An entropy bound for a polygonal well

A particle in the plane has H = −∇² + N² (ħ²/2m = 1), where N = max[−3y, 4x − y, 2y, 3y − 3x, −2x]. Enclose its lowest energy E₀.

Bounds are rounded outwards (lower ones down, upper ones up). Percentage gaps come from the rounded numbers as printed.

Cut the polygon N ≤ 1 into triangles from the origin. The polygon's sides are
  −3y = 1 from (−1/2, −1/3) to (1/6, −1/3): area 1/9, |∇N|² = 9
  4x − y = 1 from (1/6, −1/3) to (3/8, 1/2): area 5/48, |∇N|² = 17
  2y = 1 from (3/8, 1/2) to (1/6, 1/2): area 5/96, |∇N|² = 4
  3y − 3x = 1 from (1/6, 1/2) to (−1/2, −1/6): area 1/9, |∇N|² = 18
  −2x = 1 from (−1/2, −1/6) to (−1/2, −1/3): area 1/24, |∇N|² = 4
So its area is A = 1/9 + 5/48 + 5/96 + 1/9 + 1/24 = 121/288, and |∇N|² has the mean μ = (1 + 85/48 + 5/24 + 2 + 1/6)/(121/288) = 1482/121.

The logarithmic Sobolev inequality and Gibbs's principle give βE₀ ≥ 2 + ln(πβ/Z) for every β > 0, where Z = ∫exp(−βN²) = A/β. The best β makes the right side 2. The logarithmic Sobolev bound is E₀ ≥ 2√(π/A) = 2√(288π/121) = 24√2·√π/11 > 5.46.

The state exp(−aN²/2) has the energy μa + 1/a. The best width of the trial state gives E₀ ≤ 2√μ = 2√(1482/121) = 2√1482/11 < 7.00.

So 5.46 ≤ E₀ ≤ 7.00, a gap of 22% of the upper bound. A grid gives about 5.99 (uncertified).